Is there a gap in a qutrit chain with the moves 01 ↔ 02, 10 ↔ 20 and 12 ↔ 22?

Each site of an infinite chain has the states |0⟩, |1⟩, |2⟩, and H = Σhᵢ, where hᵢ acts on 2 consecutive sites as P₁ + P₂ + P₃ + P₄, with orthogonal projectors on
P₁: 3|01⟩ − |02⟩
P₂: |10⟩ − 3|20⟩
P₃: 3|12⟩ − |22⟩
P₄: the span of |11⟩, |21⟩
Bound Δ, the infimum of the positive spectrum over all finite defects and domain walls between zero-energy states.

All bounds are rounded outwards (lower ones down, upper ones up). The percentage width comes from the printed bounds, as does the percentage after “at least”, which is rounded down.

The moves conserve the count N(1) + N(2). Up to period 3, the repeating pattern on which no term acts is 0.

Upper bounds. H maps a finite defect in such patterns only to other shapes and positions of it, and any positive level among these is at least Δ. A search of hundreds of defects for low levels gave these examples:
- …000 101 000…, …000 201 000…, …000 102 000… and …000 202 000… form a closed class, which stays in place. On it 5H = [[10,−3,−3,0], [−3,10,0,−3], [−3,0,10,−3], [0,−3,−3,10]]. Here the lowest level is 4/5.
- …000 11 000…, …000 21 000…, …000 12 000… and …000 22 000… form a closed class, which stays in place. On it 10H = [[20,−3,−3,0], [−3,12,0,−3], [−3,0,27,−6], [0,−3,−6,11]]. Here the lowest level is (10 − √10)/10 ≤ 0.6838.
- …000 1 000… and …000 2 000… form a closed class, which stays in place. On it 5H = [[5,−3], [−3,5]]. Here the lowest level is 2/5.

On 3 sites, h₁+h₂ splits the strings on which it acts into connected classes:
001 002 (and 1 more with this spectrum): [[9,−3], [−3,1]]/10, eigenvalues 0, 1
010 020: [[5,−3], [−3,5]]/5, eigenvalues 2/5, 8/5
011 021 (and 1 more with this spectrum): [[19,−3], [−3,11]]/10, eigenvalues 1, 2
012 022: [[9,−3], [−3,1]]/5, eigenvalues 0, 2
101 102 201 202: [[10,−3,−3,0], [−3,2,0,−3], [−3,0,18,−3], [0,−3,−3,10]]/10, eigenvalues 0, 1 (×2), 2
110 120 210 220: [[11,−3,0,0], [−3,18,0,−3], [0,0,11,−3], [0,−3,−3,10]]/10, characteristic polynomial (x − 1)(x − 2)(10x² − 20x + 9), eigenvalues (10 − √10)/10, 1, (10 + √10)/10, 2
111 (and 1 more with this spectrum): 2
112 122 212 222: [[19,−3,0,0], [−3,10,0,−3], [0,0,19,−3], [0,−3,−3,2]]/10, characteristic polynomial (x − 1)(x − 2)(10x² − 20x + 1), eigenvalues (10 − 3√10)/10, 1, (10 + 3√10)/10, 2

A short certificate, checked exactly, is M = 1.1{h₁,h₂} − 0.1{h₂,h₃} + {h₁,h₃} + ΣᵢΣ_P aᵢ(P) Pᵢ ≥ 0, where h = ΣP:
projector | a₁, a₂, a₃ | 1 − Σa
P₁ | 0.6, 0.2, 0.01 | 0.19
P₂ | 0.01, 0.78, 0.02 | 0.19
P₃ | −0.18, 0.6, 0.39 | 0.19
P₄ | 0.5, 0.3, 0.01 | 0.19
The anticommutators have total weight 1 at each distance up to 2, as in H², and farther terms commute and have products ≥ 0. So the translates of M add up to at most H² − 0.19H, and Δ ≥ 0.19.

Lower bounds. Let εₘ be the least nonzero level of m consecutive terms with open ends. Terms more than 1 apart commute, so their products are ≥ 0, and ‖h‖ ≤ 1. Squaring the block and adding its translates, as Knabe did, then gives Δ ≥ (mεₘ − 1)/(m − 1), which no length below makes positive. More flexibly, a semidefinite program makes Σᵢⱼhᵢhⱼ/(m − |i − j|) − γΣhᵢ/m + Y⊗1 − 1⊗Y ≥ 0 on the block, where Y acts on the excited states of m − 1 terms, within each class of strings that they connect. Over all translates Y cancels and only distant products are missing, so H² ≥ γH and Δ ≥ γ.
m | largest matrix | εₘ ≥ | in the class of | unknowns in Y | γ | seconds
2 | 4 | 0.0513 | 112 | 5 | 0.0883 | 0.06
3 | 8 | 0.0513 | 0112 | 40 | 0.234 | 0.1
4 | 16 | 0.0513 | 00112 | 213 | 0.334 | 0.4
5 | 32 | 0.0513 | 000112 | 1044 | 0.399999 | 1
6 | 64 | 0.0513 | 0000112 | – | not run | 0.3
7 | 128 | 0.0513 | 00000112 | – | not run | 0.8

What mattered at m = 5. Each version of that inequality is limited by a worst block state (uncertified), whose products at distance 0, 1, … add up to about the best γ, in units of its energy. With Y = 0 it has ≈0, ≈0, ≈0, 50, 50% of its energy on successive terms (averaged over degenerate states), whereas Y forces equal shares.
version | % of its energy in the leading parts of h | products by distance | γ
Y = 0 | P₃: 50, P₄: 50 | 1.000, −1.186, ≈0, ≈0, ≈0 | none
no products beyond distance 1 | P₄: 52, P₃: 48 | 1.000, −0.885 | 0.115
full | P₁: 50, P₂: 50 | 1.000, −0.600, ≈0, ≈0, ≈0 | 0.399999

So 0.399999 ≤ Δ ≤ 2/5, a width of under 0.001% of the upper bound. The level ε₇ ≤ 0.0514, with ≈0, ≈0, ≈0, ≈0, ≈0, 50, 50% of its energy on successive terms (averaged over its degenerate states), lies at least 87% below Δ: the ends put it inside the bulk gap.